Uncertainty principles compared for a three-term power-law potential in four dimensions

(a) A particle in four dimensions has H = −∇² + V with V = r³/4 + 9r² + 1/r (ħ²/2m = 1). E₀ is its lowest energy. Find which inequalities for the kinetic energy T bound E₀, and how well.
(b) As in (a), with V = r³ + 9r² + 1/r.
(c) As in (a), with V = 4r³ + 9r² + 1/r.

Bounds are rounded outwards (lower ones down, upper ones up). Gaps and percentages come from the rounded numbers as printed.

(a) The ground state has no node, so work among radial states. Here ∇²ψ = ψ″ + 3ψ′/r, with weight r³.

The radial field r^q has divergence (q + 3)r^(q − 1), so Cauchy–Schwarz gives 4T⟨r^(2q)⟩ ≥ (q + 3)²⟨r^(q − 1)⟩². The power means ⟨r^k⟩^(1/k) grow with k.

Hardy, q = −1. T ≥ ⟨1/r²⟩, so H ≥ U = r³/4 + 9r² + 1/r + 1/r², and
  r²(U − 123/16) = r⁵/4 + 9r⁴ − 123r²/16 + r + 1 = r(r − 3/5)²(r²/4 + 93r/10 + 1107/100) + (4497/2000)(r − 2/3)² + 8r/625 + 1/1500 ≥ 0
gives E₀ ≥ 123/16 > 7.687.

Coulomb, q = 0. With s = 1/⟨1/r⟩, T ≥ 9/(4s²), while ⟨r³⟩ ≥ s³, ⟨r²⟩ ≥ s² and ⟨1/r⟩ = 1/s. So ⟨H⟩ ≥ F = s³/4 + 9s² + 1/s + 9/(4s²), and
  s²(F − 83/8) = s⁵/4 + 9s⁴ − 83s²/8 + s + 9/4 = s(s − 3/4)²(s²/4 + 75s/8 + 891/64) + (335/64)(s − 1399/2144)² + 93547/4390912 ≥ 0
gives E₀ ≥ 83/8 = 10.375.

Heisenberg, q = 1. With s = √⟨r²⟩, T ≥ 4/s², while ⟨r³⟩ ≥ s³, ⟨r²⟩ = s² and ⟨1/r⟩ ≥ 1/s. So ⟨H⟩ ≥ F = s³/4 + 9s² + 1/s + 4/s², and
  s²(F − 797/60) = s⁵/4 + 9s⁴ − 797s²/60 + s + 4 = (s − 5/6)²(s³/4 + 113s²/12 + 745s/48 + 10751/1920) + (1541/3456)(s − 1/2)² ≥ 0
gives E₀ ≥ 797/60 > 13.283.

Upper bound. The mean energy of any trial state is at least E₀. The state ψ = e^(−a²r²/2) has ⟨rⁿ⁺²⟩/⟨rⁿ⟩ = (n + 4)/(2a²) and ⟨r⟩ = 3√π/(4a), and kinetic energy 2a². So ⟨H⟩ = 2a² + 15√π/(32a³) + 18/a² + √π·a/2, which has a minimum near a = 1.70, and a = 27/16 gives E₀ ≤ 729/128 + 640√π/6561 + 512/81 + 27√π/32 < 13.685.

So 13.283 ≤ E₀ ≤ 13.685, a gap of 4.1% of the zero-point energy (9.73). Numerically (uncertified) E₀ ≈ 13.6750. On the same scale the lower bounds 7.687, 10.375 and 13.283 miss it by 62%, 34% and 4.0%, and the upper by 0.10%.

(b) Hardy, q = −1. T ≥ ⟨1/r²⟩, so H ≥ U = r³ + 9r² + 1/r + 1/r², and
  r²(U − 589/75) = r⁵ + 9r⁴ − 589r²/75 + r + 1 = (r − 3/5)²(r³ + 51r²/5 + 297r/25 + 1024/375) + 53/3125 ≥ 0
gives E₀ ≥ 589/75 > 7.853.

Coulomb, q = 0. With s = 1/⟨1/r⟩, T ≥ 9/(4s²), while ⟨r³⟩ ≥ s³, ⟨r²⟩ ≥ s² and ⟨1/r⟩ = 1/s. So ⟨H⟩ ≥ F = s³ + 9s² + 1/s + 9/(4s²), and
  s²(F − 32/3) = s⁵ + 9s⁴ − 32s²/3 + s + 9/4 = s(s − 7/10)²(s² + 52s/5 + 1407/100) + (5903/1500)(s − 3/4)² + 87s/10000 + 291/8000 ≥ 0
gives E₀ ≥ 32/3 > 10.666.

Heisenberg, q = 1. With s = √⟨r²⟩, T ≥ 4/s², while ⟨r³⟩ ≥ s³, ⟨r²⟩ = s² and ⟨1/r⟩ ≥ 1/s. So ⟨H⟩ ≥ F = s³ + 9s² + 1/s + 4/s², and
  s²(F − 41/3) = s⁵ + 9s⁴ − 41s²/3 + s + 4 = (s − 4/5)²(s³ + 53s²/5 + 408s/25 + 1748/375) + (s − 1)² + s/75 + 157/9375 ≥ 0
gives E₀ ≥ 41/3 > 13.666.

Upper bound. The state ψ = e^(−a²r²/2) has ⟨rⁿ⁺²⟩/⟨rⁿ⟩ = (n + 4)/(2a²) and ⟨r⟩ = 3√π/(4a), and kinetic energy 2a². So ⟨H⟩ = 2a² + 15√π/(8a³) + 18/a² + √π·a/2, which has a minimum near a = 1.74, and a = 7/4 gives E₀ ≤ 49/8 + 120√π/343 + 288/49 + 7√π/8 < 14.174.

So 13.666 ≤ E₀ ≤ 14.174, a gap of 5.0% of the zero-point energy (10.2). Numerically (uncertified) E₀ ≈ 14.1609. On the same scale the lower bounds 7.853, 10.666 and 13.666 miss it by 62%, 34% and 4.9%, and the upper by 0.13%.

(c) Hardy, q = −1. T ≥ ⟨1/r²⟩, so H ≥ U = 4r³ + 9r² + 1/r + 1/r², and
  r²(U − 67/8) = 4r⁵ + 9r⁴ − 67r²/8 + r + 1 = r(r − 7/12)²(4r² + 41r/3 + 175/12) + (1723/432)(r − 1/2)² + 5r/192 + 5/1728 ≥ 0
gives E₀ ≥ 67/8 > 8.37.

Coulomb, q = 0. With s = 1/⟨1/r⟩, T ≥ 9/(4s²), while ⟨r³⟩ ≥ s³, ⟨r²⟩ ≥ s² and ⟨1/r⟩ = 1/s. So ⟨H⟩ ≥ F = 4s³ + 9s² + 1/s + 9/(4s²), and
  s²(F − 35/3) = 4s⁵ + 9s⁴ − 35s²/3 + s + 9/4 = (s − 2/3)²(4s³ + 43s²/3 + 52s/3 + 81/16) + 5s²/432 + 5s/108 ≥ 0
gives E₀ ≥ 35/3 > 11.66.

Heisenberg, q = 1. With s = √⟨r²⟩, T ≥ 4/s², while ⟨r³⟩ ≥ s³, ⟨r²⟩ = s² and ⟨1/r⟩ ≥ 1/s. So ⟨H⟩ ≥ F = 4s³ + 9s² + 1/s + 4/s², and
  s²(F − 91/6) = 4s⁵ + 9s⁴ − 91s²/6 + s + 4 = (s − 3/4)²(4s³ + 15s² + 81s/4 + 4525/768) + (225/256)(s − 53/60)² ≥ 0
gives E₀ ≥ 91/6 > 15.16.

Upper bound. The state ψ = e^(−a²r²/2) has ⟨rⁿ⁺²⟩/⟨rⁿ⟩ = (n + 4)/(2a²) and ⟨r⟩ = 3√π/(4a), and kinetic energy 2a². So ⟨H⟩ = 2a² + 15√π/(2a³) + 18/a² + √π·a/2, which has a minimum near a = 1.89, and a = 15/8 gives E₀ ≤ 225/32 + 256√π/225 + 128/25 + 15√π/16 < 15.83.

So 15.16 ≤ E₀ ≤ 15.83, a gap of 5.7% of the zero-point energy (11.7). Numerically (uncertified) E₀ ≈ 15.803. On the same scale the lower bounds 8.37, 11.66 and 15.16 miss it by 64%, 35% and 5.5%, and the upper by 0.23%.